Free energy of a spin-3/2 Heisenberg cluster of six sites

Quantum spins a, b, c, d, e, f of size 3/2 have H = ΣJ S·S′ = a·b + a·c + a·d + a·e + a·f + 2 (b·c + c·d + c·f + d·e). With ħ and Boltzmann's constant 1, bound F = −T ln Z at T = 5.

Bounds are rounded outwards (lower ones down, upper ones up), and the gaps between them come from the printed numbers.

There are 4⁶ = 4096 states. With X = S(S + 1) = 15/4, the means mₙ of Hⁿ over them are m₁ = 0, m₂ = ΣJ²XX′/3 = (5×(15/4)² + 4×4×(15/4)²)/3 = 1575/16 and, with four triangles, abc, acd, acf and ade, m₃ = (2/3)ΣΠ(JX) − ΣJ³XX′/6 = (2/3)(4×3375/32) − (8325/16)/6 = 6225/32. Exact integer traces give the next ones as 7191045/256, 41787825/256, 50730649515/4096.

Adding angular momenta, a·(b + c + d + e + f) ≥ −51/4, 2 c·(b + f) ≥ −12 and 2 d·(c + e) ≥ −12, so H ≥ −147/4. Parallel spins give the ceiling 117/4.

Z/4096 is the mean over the spectrum of φ(x) = exp(−(1/5)x), whose derivatives alternate in sign. A Gauss, Radau or Lobatto rule replaces the spectrum by a few weighted nodes with the same first K moments. It fixes none, one or both of those two ends as nodes, and the others are the roots of an orthogonal polynomial. By Hermite's remainder it overestimates Z if it has a node at −147/4, and otherwise underestimates it.
K = 2: Radau gives (25/368) φ(−147/4) + (343/368) φ(75/28) ≈ 105.72 + 0.55, so F ≥ −64.919.
   Radau gives 0.8968 φ(−175/52) + (175/1696) φ(117/4) ≈ 1.758 + 0.0003, so F ≤ −44.410.
K = 3: Lobatto gives 0.02984 φ(−147/4) + 0.9032 φ(−0.9553) + 0.06699 φ(117/4) ≈ 46.44 + 1.09 + 0.0002, so F ≥ −60.896.
   Gauss, from the roots of 336x² − 664x − 33075, gives 0.54955 φ(−8.9826) + 0.4504 φ(10.96) ≈ 3.3130 + 0.0503, so F ≤ −47.653.
K = 4: Radau, from the roots of x² − 7.053x − 84.84, gives 0.008918 φ(−147/4) + 0.6561 φ(−6.336) + 0.3350 φ(13.39) ≈ 13.88 + 2.33 + 0.02, so F ≥ −55.524.
   Radau, from the roots of 14640x² + 83136x − 1063975, gives 0.37690 φ(−11.825) + 0.59595 φ(6.146) + 0.027146 φ(117/4) ≈ 4.012 + 0.174 + 8×10⁻⁵, so F ≤ −48.747.
K = 5: Lobatto, from the roots of x² + 1.21987x − 76.9352, gives 0.0038758 φ(−147/4) + 0.480040 φ(−9.40239) + 0.49553 φ(8.183) + 0.020557 φ(117/4) ≈ 6.0315 + 3.1474 + 0.0965 + 0.0001, so F ≥ −52.726.
   Gauss, from the roots of x³ − 4.91646x² − 275.643x + 289.433, gives 0.219761 φ(−14.8945) + 0.6413 φ(1.035) + 0.13898 φ(18.776) ≈ 4.3219 + 0.5214 + 0.0033, so F ≤ −49.480.
K = 6: Radau, from the roots of x³ − 11.165x² − 231.57x + 819.54, gives 0.0015343 φ(−147/4) + 0.30866 φ(−12.532) + 0.5902 φ(3.189) + 0.09960 φ(20.51) ≈ 2.3877 + 3.7844 + 0.3119 + 0.0016, so F ≥ −50.937.
   Radau, from the roots of x³ + 6.677x² − 209.8x − 553.1, gives 0.13654 φ(−17.07) + 0.5848 φ(−2.511) + 0.26627 φ(12.90) + 0.012420 φ(117/4) ≈ 4.149 + 0.966 + 0.020 + 4×10⁻⁵, so F ≤ −49.769.

Twenty traces took 18 s. Gaps are relative to −T ln 4096 − F, which is 8.37 at the last row's midpoint, and some odd K are skipped.
K | F ≥ | F ≤ | gap
6 | −50.937 | −49.769 | 14%
7 | −50.269 | −49.893 | 4.5%
8 | −50.051 | −49.940 | 1.3%
9 | −49.982 | −49.954 | 0.33%
10 | −49.9660 | −49.9588 | 0.086%
12 | −49.96048 | −49.96015 | 0.0039%
14 | −49.960226 | −49.960214 | 0.00014%
15 | −49.9602181 | −49.9602164 | 2.0×10⁻⁵%
For the lower bound at K = 6, the bond-by-bond floor −195/4 gives −52.621, and the floor −26.46 from a certified diagonalization gives −50.254.

The susceptibility has χT = tr M²e^(−H/T)/Z, with M = ΣSᶻ. The same rules bound that trace, on the spectrum weighted by M², and it is divided by the opposite bound on Z. The mean of M² over all states is ΣX/3 = 15/2, that of M²H is (2/9)ΣJXX′ = 325/8, and higher powers of H give 33075/32, 1871845/128, 198739775/512, 15823521965/2048. With K = 12:
T | F ≥ | F ≤ | χT ≥ | χT ≤
20 | −168.732 | −168.731 | 5.808 | 5.809
10 | −87.749 | −87.748 | 4.662 | 4.663
5 | −49.961 | −49.960 | 3.320 | 3.321
5/2 | −34.61 | −34.45 | 1.99 | 2.34
5/4 | −33.12 | −28.85 | 0.03 | no useful bound